Bottom of the lowest band, from local energies, in a tetragonal lattice with space group P4₂22

A particle in the infinite continuum has H = −∇² + V, where

V = 0.3 C₁ + 0.5 C₂ − 0.4 C₃
C₁ = cos x + cos y
C₂ = cos x cos z − cos y cos z
C₃ = sin x sin y sin z

The coordinates are the phases bᵢ·r of the cell's reciprocal basis, so ∇² = ∂x² + ∂y² + 0.75∂z², with energies in units of ħ²b₁²/2m. Reciprocal vectors G = (h, j, l) have integer entries, and |G|² = h² + j² + 0.75l². Bound the least energy E₀, which is measured from V's mean.

Bounds are rounded outwards (lower ones down, upper ones up). Percentages come from the printed numbers.

Term by term V ≥ −(0.3×2 + 0.5×2 + 0.4×1) = −2, and subdividing the cell proves V ≥ v = −1.01. To improve on E₀ ≥ −1.01, write H = (∇ + ∇S)†·(∇ + ∇S) + ε, with S real and periodic. Here ε = V + ∇²S − |∇S|² is the local energy of exp(−S). The first term is nonnegative and annihilates exp(−S), so min ε ≤ E₀ ≤ max ε (Barta).

Build S from C₁, C₂ and C₃. Each symmetrized wave C below has −∇²C = tC, so its coefficient in ∇Cᵢ·∇Cⱼ is that in CᵢCⱼ times (tᵢ + tⱼ − t)/2.

wave | t | size at most
C₁ | 1 | 2
C₂ | 1.75 | 2
C₃ | 2.75 | 1
C₄ = cos x cos y | 2 | 1
C₅ = cos 2z | 3 | 1
C₆ = cos 2x + cos 2y | 4 | 2
C₇ = cos 2x cos z − cos 2y cos z | 4.75 | 2
C₈ = cos x cos y cos 2z | 5 | 1
C₉ = sin 2x sin y sin z + sin x sin 2y sin z | 5.75 | 2
C₁₀ = cos 2x cos 2z + cos 2y cos 2z | 7 | 2
C₁₁ = cos 2x cos 2y | 8 | 1
C₁₂ = sin 2x sin y sin 2z − sin x sin 2y sin 2z | 8 | 2
C₁₃ = cos 2x cos 2y cos 2z | 11 | 1

C₁² = 1 + 2 C₄ + (1/2) C₆, so |∇C₁|² = 1 − (1/2) C₆
C₁C₂ = (1/2) C₇, so ∇C₁·∇C₂ = −(1/2) C₇
C₁C₃ = (1/2) C₉, so ∇C₁·∇C₃ = −(1/2) C₉
C₂² = 1/2 − C₄ + (1/2) C₅ + (1/4) C₆ − C₈ + (1/4) C₁₀, so |∇C₂|² = 7/8 − (3/4) C₄ + (1/8) C₅ − (1/16) C₆ + (3/4) C₈ − (7/16) C₁₀
C₂C₃ = (1/4) C₁₂, so ∇C₂·∇C₃ = −(7/16) C₁₂
C₃² = 1/8 − (1/8) C₅ − (1/8) C₆ + (1/8) C₁₀ + (1/8) C₁₁ − (1/8) C₁₃, so |∇C₃|² = 11/32 − (5/32) C₅ − (3/32) C₆ − (3/32) C₁₀ − (5/32) C₁₁ + (11/32) C₁₃

For S = s₁C₁ + s₂C₂ + s₃C₃, ε has mean −s₁² − 0.875 s₂² − 0.34375 s₃², and its terms include C₁ times 0.3 − s₁, C₂ times 0.5 − 1.75 s₂ and C₃ times −0.4 − 2.75 s₃.

The coefficients 0.3, 2/7 and −8/55 would make ∇²S cancel V. Tuned for a term-by-term estimate, S = 0.29 C₁ + 0.28 C₂ − 0.14 C₃ gives
ε = −0.1594375 + 0.01 C₁ + 0.01 C₂ − 0.015 C₃ + 0.0588 C₄ − 0.0067375 C₅ + 0.0487875 C₆ + 0.0812 C₇ − 0.0588 C₈ − 0.0406 C₉ + 0.0361375 C₁₀ + 0.0030625 C₁₁ − 0.0343 C₁₂ − 0.0067375 C₁₃.
The waves add up to at most 0.6712 in size, so E₀ ≥ −0.831.

Tuned for the true minimum, S = 0.2 C₁ + 0.23 C₂ − 0.12 C₃ gives
ε = −0.0912375 + 0.1 C₁ + 0.0975 C₂ − 0.07 C₃ + 0.039675 C₄ − 0.0043625 C₅ + 0.02465625 C₆ + 0.046 C₇ − 0.039675 C₈ − 0.024 C₉ + 0.02449375 C₁₀ + 0.00225 C₁₁ − 0.02415 C₁₂ − 0.00495 C₁₃.
Subdivision proves −0.247 ≤ ε ≤ 0.21 everywhere.

Since min ε is concave in S, it can be maximized numerically, and then proved by subdivision. The listed waves join S in order of their terms' sizes in the last ε above. The shortfall is measured from the upper end of −0.15418 ≤ E₀ ≤ −0.15417, which Ritz's method and a Schur complement give in 578 fully symmetric functions (the ground state is positive, so it has that symmetry).

waves in S | rounded coefficients of C₁, C₂, C₃ | E₀ ≥ | relative shortfall | time
C₁, C₂ and C₃ | 0.20, 0.23, −0.12 | −0.2467 | 60% | 0.1 s
+ C₆, C₇ | 0.22, 0.24, −0.12 | −0.2312 | 50% | 0.2 s
+ C₉, C₁₀, C₁₂ | 0.25, 0.26, −0.14 | −0.1886 | 22% | 1.6 s
+ C₄, C₅, C₈, C₁₁, C₁₃ | 0.26, 0.27, −0.14 | −0.1695 | 9.9% | 0.6 s
+ 13 more from the previous row's ε | 0.27, 0.27, −0.14 | −0.1619 | 5.0% | 1.1 s

Add one wave to C₁, C₂ and C₃ and optimize again, for six of the ten others. C₆ with a rounded coefficient of 0.0021 gives E₀ ≥ −0.2399 (removing 7.3% of the shortfall) and C₁₀ with 0.0010 gives −0.2409 (6.3%). C₄, C₇, C₉ and C₁₂ each remove little or nothing.

Second-order perturbation theory gives −0.3²×1/1 − 0.5²×(1/2)/1.75 − 0.4²×(1/8)/2.75 ≈ −0.1687, which is provably too low, by about 9.4% of |E₀|.